Building the Kantorovich potential of four electrons on 11 sites of a square lattice

A finite lattice model has four electrons, at most one per site. The sites are A (0,0), B (1,0), C (2,0), D (3,0), E (0,1), F (1,1), G (2,1), H (1,2), J (2,2), K (0,3), L (1,3):

  A B C D
  E F G
    H J
  K L

The Coulomb pair energy 36/r is rounded to w = 36, 25, 18, 16, 13, 12, 11, 10, 8 at squared distances r² = 1, 2, 4, 5, 8, 9, 10, 13, 18. The mean occupations are ρ = A 0.3, B 0.4, C 0.5, D 0.7, E 0.2, F 0.3, G 0.4, H 0.3, J 0.4, K 0.2, L 0.3. A plan is a mixture of configurations (lists of occupied sites) with these means, and V is the least mean repulsion of any plan. No quantum state with these occupations has less.

The pair energies are
   B  C  D  E  F  G  H  J  K  L
A 36 18 12 36 25 16 16 13 12 11
B    36 18 25 36 25 18 16 11 12
C       36 16 25 36 16 18 10 11
D          11 16 25 13 16  8 10
E             36 18 25 16 18 16
F                36 36 25 16 18
G                   25 36 13 16
H                      36 25 36
J                         16 25
K                            36

Given any potential u on the sites, call a configuration's repulsion minus its sum of u its net energy. If c is the lowest of the 330 net energies, averaging gives V ≥ c + Σ u_i ρ_i. Start from the potential of ρ less the one unit of charge nearest the site (its own first), rounded: u = A 45, B 63, C 69, D 50, E 50, F 71, G 72, H 60, J 56, K 35, L 41. The lowest are BDGH, CFJK, with c = 124 − 63 − 50 − 72 − 60 = −121, so V ≥ −121 + 228 = 107.

If every lowest configuration has at most k electrons in a set S, but ρ(S) > k, raising u on S by δ gains δ(ρ(S) − k), until a fuller configuration ties. Each step scans many sets for an S with a large gain. It lists the configurations that are lowest, then one that ties with them soonest and its present net energy.
1. S = CD has ρ = 1.2 but gets 1 from BDGH, CFJK. CDFL has 2 there, at 116 − 69 − 50 − 71 − 41 = −115, so δ = 6. Now u = (45, 63, 75, 56, 50, 71, 72, 60, 56, 35, 41), c = −127, V ≥ 108.2.
2. S = ABCE has ρ = 1.4 but gets 1 from BDGH, CDFL, CFJK. ACDH has 2 there, at 111 − 45 − 75 − 56 − 60 = −125, so δ = 2. Now u = (47, 65, 77, 56, 52, 71, 72, 60, 56, 35, 41), c = −129, V ≥ 109.
3. S = ABDEJKL has ρ = 2.5 but gets at most 2 from ACDH, ACGH, ACGL, BDGH, CDFL, CEGL, CFJK. ACJK has 3 there, at 87 − 47 − 77 − 56 − 35 = −128, so δ = 1. Now u = (48, 66, 77, 57, 53, 71, 72, 60, 57, 36, 42), c = −131, V ≥ 109.5.
4. S = ADFGJ has ρ = 2.1 but gets at most 2 from ACDH, ACGL, ACJK, BDEJ, BDGH, BDGK, BDGL, BDJK, CDEJ, CDFL, CEGL, CFJK. ADGH has 3 there, at 107 − 48 − 57 − 72 − 60 = −130, so δ = 1. Now u = (49, 66, 77, 58, 53, 72, 73, 60, 58, 36, 42), c = −133, V ≥ 109.6.

The lowest configurations can now be mixed into ρ, and such a plan attains the bound:
probability | configuration | repulsion | sum of u
0.2 | BDEJ | 18 + 25 + 16 + 11 + 16 + 16 = 102 | 235
0.2 | CFJK | 25 + 18 + 10 + 25 + 16 + 16 = 110 | 243
0.1 | ACDH | 18 + 12 + 16 + 36 + 16 + 13 = 111 | 244
0.1 | ACGL | 18 + 16 + 11 + 36 + 11 + 16 = 108 | 241
0.1 | ADGH | 12 + 16 + 16 + 25 + 13 + 25 = 107 | 240
0.1 | BDGH | 18 + 25 + 18 + 25 + 13 + 25 = 124 | 257
0.1 | BDGL | 18 + 25 + 12 + 25 + 10 + 16 = 106 | 239
0.1 | CDFL | 36 + 25 + 11 + 16 + 10 + 18 = 116 | 249
Hence V = 0.2·102 + 0.2·110 + 0.1·111 + 0.1·108 + 0.1·107 + 0.1·124 + 0.1·106 + 0.1·116 = 109.6, which is 45.13 below the mean field, Σ_{i<j} w_ij ρ_i ρ_j = 154.73. Relative to that 45.13, the gap was 5.8% initially, 3.1% after step 1, 1.3% after step 2 and 0.22% after step 3.